Spectral gap of wires joined as a wheel with seven spokes

The wires are AB, AC, AD, AE, AG, AH, BC, BH, CD, DE, EF, FG, GH of length 1; AF of length 2. The Hamiltonian is −d²/dx², with ψ continuous and outgoing slopes that add up to zero at each vertex, so λ₁ = 0. Bound the gap λ₂. How far does it fall when a wire is cut at its midpoint?

Bounds are rounded outwards (lower ones down, upper ones up). Percentages and ratios come from the printed bounds.

No single cut disconnects the graph, so rearrangement compares it with a ring of the same length 15: λ₂ ≥ 4π²/225 ≥ 0.175.

From above, take ψ linear on each wire, with A = −1, B = −8, C = −8, D = −3, E = 5, F = 12, G = 5, H = −3.

wire | ℓ | ∫ψ′² | ∫ψ | ∫ψ²
AB | 1 | 49 | −9/2 | 73/3
AC | 1 | 49 | −9/2 | 73/3
AD | 1 | 4 | −2 | 13/3
AE | 1 | 36 | 2 | 7
AF | 2 | 169/2 | 11 | 266/3
AG | 1 | 36 | 2 | 7
AH | 1 | 4 | −2 | 13/3
BC | 1 | 0 | −8 | 64
BH | 1 | 25 | −11/2 | 97/3
CD | 1 | 25 | −11/2 | 97/3
DE | 1 | 64 | 1 | 19/3
EF | 1 | 49 | 17/2 | 229/3
FG | 1 | 49 | 17/2 | 229/3
GH | 1 | 64 | 1 | 19/3
all | 15 | 1077/2 | 2 | 454

With its mean removed, λ₂ ≤ (1077/2)/(454 − 2²/15) = 16155/13612 ≤ 1.187.

On all such functions, ∫ψ′² − 1.17∫ψ² has the diagonal (3.38, 1.83, 1.83, 1.83, 1.83, 0.94, 1.83, 1.83) and the off-diagonals −1.195 for ℓ = 1 and −0.89 for ℓ = 2. Of its pivots 3.38, 1.41, −0.451, 11.1, 2.55, 0.681, 0.327, 0.465, one is negative, so these functions' gap exceeds 1.17. The rest of a general ψ vanishes at the vertices, adds its energy without a cross term, and costs at least π²/4. By Cauchy–Schwarz, 1/λ₂ ≤ 1/1.17 + 4/π², so λ₂ ≥ 0.7936. Dividing the wires into equal elements, the same two arguments give:

length | nodes | lower | upper | width/upper | time
1 | 9 | 1.01 | 1.13 | 11% | 1 ms
1/2 | 24 | 1.028 | 1.057 | 2.7% | 1 ms
1/4 | 54 | 1.0324 | 1.0393 | 0.66% | 2 ms
1/8 | 114 | 1.0333 | 1.0351 | 0.17% | 7 ms

On a wire of length ℓ, a solution of energy k² is fixed by its end values, which allows an exact count. The number of levels below k² is Σ⌊kℓ/π⌋ plus the number of negative Gaussian pivots of the vertex matrix with diagonal Σ cot kℓ and off-diagonals −1/sin kℓ.

Here every kℓ is below π, so only the pivots count.

k | pivots, A to H | count
1.0166 | 3.21, 1.43, −0.382, 12.7, 2.65, 0.619, 0.324, 0.0080 | 1
1.0167 | 3.21, 1.43, −0.383, 12.7, 2.65, 0.618, 0.321, −0.0022 | 2

The count alone gives 1.03347 ≤ λ₂ ≤ 1.03368, and its lower bound is 5.9 times the first one.

A cut only removes a constraint, so it cannot raise λ₂. The same count is repeated for each wire.

cut | trial ψ at its vertices | new λ₂ ≥ | new λ₂ ≤ | change of midpoint
AF | −1, 12 | 0.69267 | 0.69268 | −33%
DE | −3, 5 | 0.72994 | 0.72995 | −29%
GH | 5, −3 | 0.72994 | 0.72995 | −29%
AB | −1, −8 | 0.81317 | 0.81318 | −21%
AC | −1, −8 | 0.81317 | 0.81318 | −21%
EF | 5, 12 | 0.63673 | 0.63674 | −38%
FG | 12, 5 | 0.63673 | 0.63674 | −38%
AE | −1, 5 | 0.79657 | 0.79659 | −23%
AG | −1, 5 | 0.79657 | 0.79659 | −23%
BH | −8, −3 | 0.80378 | 0.80379 | −22%
CD | −8, −3 | 0.80378 | 0.80379 | −22%
AD | −1, −3 | 0.88271 | 0.88272 | −15%
AH | −1, −3 | 0.88271 | 0.88272 | −15%
BC | −8, −8 | 0.85837 | 0.85838 | −17%

Among these, the largest fall is 38%, for EF or FG.